Order of two Bloch levels at k = (1/2, 0, 0) in a monoclinic lattice with space group P2

A particle in the infinite continuum has H = −∇² + V, with

V = −0.1 C₁ + 0.1 C₂ − 0.2 C₃ + 0.1 C₄
C₁ = sin y
C₂ = cos x
C₃ = cos x cos y
C₄ = cos z

The coordinates are the phases bᵢ·r of the cell's reciprocal basis, so ∇² = ∂x² + 0.5∂x∂z + 0.75∂y² + 2∂z², with energies in units of ħ²b₁²/2m. Reciprocal vectors G = (h, j, l) have integer entries, and |G|² = h² + 0.5hl + 0.75j² + 2l².

At Bloch vector k = (1/2, 0, 0), sector A is odd under (x, y, z) → (−x, y, −z). Sector B is even under (−x, y, −z). Bound their lowest levels, E_A and E_B, and Δ = E_B − E_A.

Bounds are rounded outwards (lower ones down, upper ones up). Percentages, and bounds on Δ for this V, come from the printed numbers.

Term by term V ≥ −(0.1×1 + 0.1×1 + 0.2×1 + 0.1×1) = −0.5, and subdividing the cell proves V ≥ v = −0.424.

Sector A has symmetrized waves of kinetic energy 0.25, 1, 1, …, of which 13 are needed.

function | kinetic energy t | mean square
f₁ = sin(x/2) | 0.25 | 1/2
f₂ = sin(x/2) sin y | 1 | 1/4
f₃ = sin(x/2) cos y | 1 | 1/4
f₄ = sin(x/2 − z) | 2 | 1/2
f₅ = sin(3x/2) | 2.25 | 1/2
f₆ = sin(x/2 + z) | 2.5 | 1/2
f₇ = sin(x/2 − z) sin y | 2.75 | 1/4
f₈ = sin(3x/2) sin y | 3 | 1/4
f₉ = sin(3x/2) cos y | 3 | 1/4
f₁₀ = sin(x/2) sin 2y | 3.25 | 1/4
f₁₁ = sin(x/2) cos 2y | 3.25 | 1/4
f₁₂ = sin(x/2 + z) sin y | 3.25 | 1/4
f₁₃ = sin(3x/2) sin 2y | 5.25 | 1/4

C₁f₁ = f₂
C₂f₁ = −(1/2) f₁ + (1/2) f₅
C₃f₁ = −(1/2) f₃ + (1/2) f₉
C₄f₁ = (1/2) f₄ + (1/2) f₆
Vf₁ = −0.05 f₁ − 0.1 f₂ + 0.1 f₃ + 0.05 f₄ + 0.05 f₅ + 0.05 f₆ − 0.1 f₉
C₁f₂ = (1/2) f₁ − (1/2) f₁₁
C₂f₂ = −(1/2) f₂ + (1/2) f₈
C₃f₂ = −(1/4) f₁₀ + (1/4) f₁₃
C₄f₂ = (1/2) f₇ + (1/2) f₁₂
Vf₂ = −0.05 f₁ − 0.05 f₂ + 0.05 f₇ + 0.05 f₈ + 0.05 f₁₀ + 0.05 f₁₁ + 0.05 f₁₂ − 0.05 f₁₃

So f₁ has energy θ = 0.25 − 0.05 = 0.2, and squared couplings (after normalization) w₂ = 0.1²/2 = 0.005, w₃ = 0.1²/2 = 0.005, w₄ = 0.05² = 0.0025, w₅ = 0.05² = 0.0025, w₆ = 0.05² = 0.0025 and w₉ = 0.1²/2 = 0.005. Orthogonal to f₁ and f₂, H ≥ t + v ≥ 1 − 0.424 = 0.576. So E = 0.1743 is a lower bound if the Schur complement of H − E on f₁ and f₂ is nonnegative. Each other function lowers that by at most the product of its couplings over t + v − E, which leaves 1/2 × [[a, b], [b, c]], with
a = 0.0257 − 0.005/0.4017 − 0.0025/1.4017 − 0.0025/1.6517 − 0.0025/1.9017 − 0.005/2.4017 ≥ 0.00655
c = 0.38785 − 0.00125/2.1517 − 0.00125/2.4017 − 0.00375/2.6517 − 0.00125/4.6517 ≥ 0.38506
b = −0.05
As a > 0 and ac ≥ b², E_A ≥ 0.1743. From above, f₁ + u f₂ has energy (0.2 − 0.1 u + 0.475 u²)/(1 + 0.5 u²), and u = 0.13 gives E_A ≤ 0.1934.

Sector B starts at t = 0.25, 1, 1, …, of which twelve are needed.

function | t | mean square
g₁ = cos(x/2) | 0.25 | 1/2
g₂ = cos(x/2) cos y | 1 | 1/4
g₃ = cos(x/2) sin y | 1 | 1/4
g₄ = cos(x/2 − z) | 2 | 1/2
g₅ = cos(3x/2) | 2.25 | 1/2
g₆ = cos(x/2 + z) | 2.5 | 1/2
g₇ = cos(x/2 − z) cos y | 2.75 | 1/4
g₈ = cos(3x/2) cos y | 3 | 1/4
g₉ = cos(x/2) cos 2y | 3.25 | 1/4
g₁₀ = cos(x/2) sin 2y | 3.25 | 1/4
g₁₁ = cos(x/2 + z) cos y | 3.25 | 1/4
g₁₂ = cos(3x/2) cos 2y | 5.25 | 1/4

C₁g₁ = g₃
C₂g₁ = (1/2) g₁ + (1/2) g₅
C₃g₁ = (1/2) g₂ + (1/2) g₈
C₄g₁ = (1/2) g₄ + (1/2) g₆
Vg₁ = 0.05 g₁ − 0.1 g₂ − 0.1 g₃ + 0.05 g₄ + 0.05 g₅ + 0.05 g₆ − 0.1 g₈
C₁g₂ = (1/2) g₁₀
C₂g₂ = (1/2) g₂ + (1/2) g₈
C₃g₂ = (1/4) g₁ + (1/4) g₅ + (1/4) g₉ + (1/4) g₁₂
C₄g₂ = (1/2) g₇ + (1/2) g₁₁
Vg₂ = −0.05 g₁ + 0.05 g₂ − 0.05 g₅ + 0.05 g₇ + 0.05 g₈ − 0.05 g₉ − 0.05 g₁₀ + 0.05 g₁₁ − 0.05 g₁₂

Here θ = 0.25 + 0.05 = 0.3, and w₂ = 0.1²/2 = 0.005, w₃ = 0.1²/2 = 0.005, w₄ = 0.05² = 0.0025, w₅ = 0.05² = 0.0025, w₆ = 0.05² = 0.0025 and w₈ = 0.1²/2 = 0.005. Keeping g₁ and g₂, with E = 0.2707 below 1 − 0.424:
a = 0.0293 − 0.005/0.3053 − 0.0025/1.3053 − 0.0025/1.5553 − 0.0025/1.8053 − 0.005/2.3053 ≥ 0.00584
c = 0.38965 − 0.0025/1.5553 − 0.00125/2.0553 − 0.00125/2.3053 − 0.00375/2.5553 − 0.00125/4.5553 ≥ 0.38515
|b| = |−0.05 + 0.0025/1.5553 + 0.0025/2.3053| ≤ 0.04731
As a > 0 and ac ≥ b², E_B ≥ 0.2707. From above, g₁ + u g₂ has energy (0.3 − 0.1 u + 0.525 u²)/(1 + 0.5 u²), and u = 0.13 gives E_B ≤ 0.2934.

So far 0.0773 ≤ Δ ≤ 0.1191, which already puts A lower. Now let P project on a sector's n functions of least kinetic energy, listed above or not. Ritz's upper bound ignores the rest. Schur's lower bound keeps the couplings to them, but lowers V to −0.424 among them. Aronszajn's lowers W = V + 0.424 ≥ 0 to WP(PWP)⁻¹PW, and also bounds the second level, which Temple's inequality needs.

sector | n | Ritz (upper) | Schur | Aronszajn | Temple | (upper − best lower)/splitting | time
A | 1 | 0.200 | 0.168 | 0.171 | 0.140 | 29% | 4 ms
A | 3 | 0.1869 | 0.1794 | 0.1797 | 0.1684 | 7.1% | 7 ms
A | 8 | 0.1829 | 0.1804 | 0.1804 | 0.1751 | 2.5% | 5 ms
A | 20 | 0.180804 | 0.180784 | 0.180784 | 0.180678 | 0.020% | 5 ms
A | 45 | 0.18078607 | 0.18078583 | 0.18078583 | 0.18078338 | 0.00024% | 8 ms
B | 1 | 0.300 | 0.261 | 0.263 | 0.218 | 37% | 4 ms
B | 3 | 0.2869 | 0.2804 | 0.2805 | 0.2718 | 6.3% | 4 ms
B | 8 | 0.2835 | 0.2814 | 0.2814 | 0.2774 | 2.1% | 5 ms
B | 20 | 0.281782 | 0.281765 | 0.281765 | 0.281676 | 0.017% | 11 ms
B | 45 | 0.28176688 | 0.28176670 | 0.28176670 | 0.28176492 | 0.00018% | 9 ms

Hence 0.10098063 ≤ Δ ≤ 0.10098105, and A is lower. Among all the levels at this k (uncertified), E_A is band 1 and E_B is band 2.

First-order perturbation theory gives Δ = 0.1. Second order gives 0.2 − 0.01/0.75 − 0.0025/1.75 − 0.0025/2 − 0.0025/2.25 − 0.005/2.75 ≈ 0.18106 for A, which is provably too high, by about 0.27% of |Δ|. For B it gives 0.3 − 0.01/0.75 − 0.0025/1.75 − 0.0025/2 − 0.0025/2.25 − 0.005/2.75 ≈ 0.28106, which is provably too low, by about 0.70% of |Δ|.

By Hellmann–Feynman, ⟨C⟩ is a level's slope in that term's amplitude. The means in the converged states are uncertified, and the last column is proved.

term | mean in f₁ | in state A | in g₁ | in state B | Δ without the term
C₁ | 0 | 0.13 | 0 | 0.13 | [0.100, 0.101]
C₂ | −1/2 | −0.53 | 1/2 | 0.48 | [−0.000001, 0.000001]
C₃ | 0 | 0.09 | 0 | 0.08 | [0.0999, 0.1000]
C₄ | 0 | −0.05 | 0 | −0.05 | [0.100, 0.101]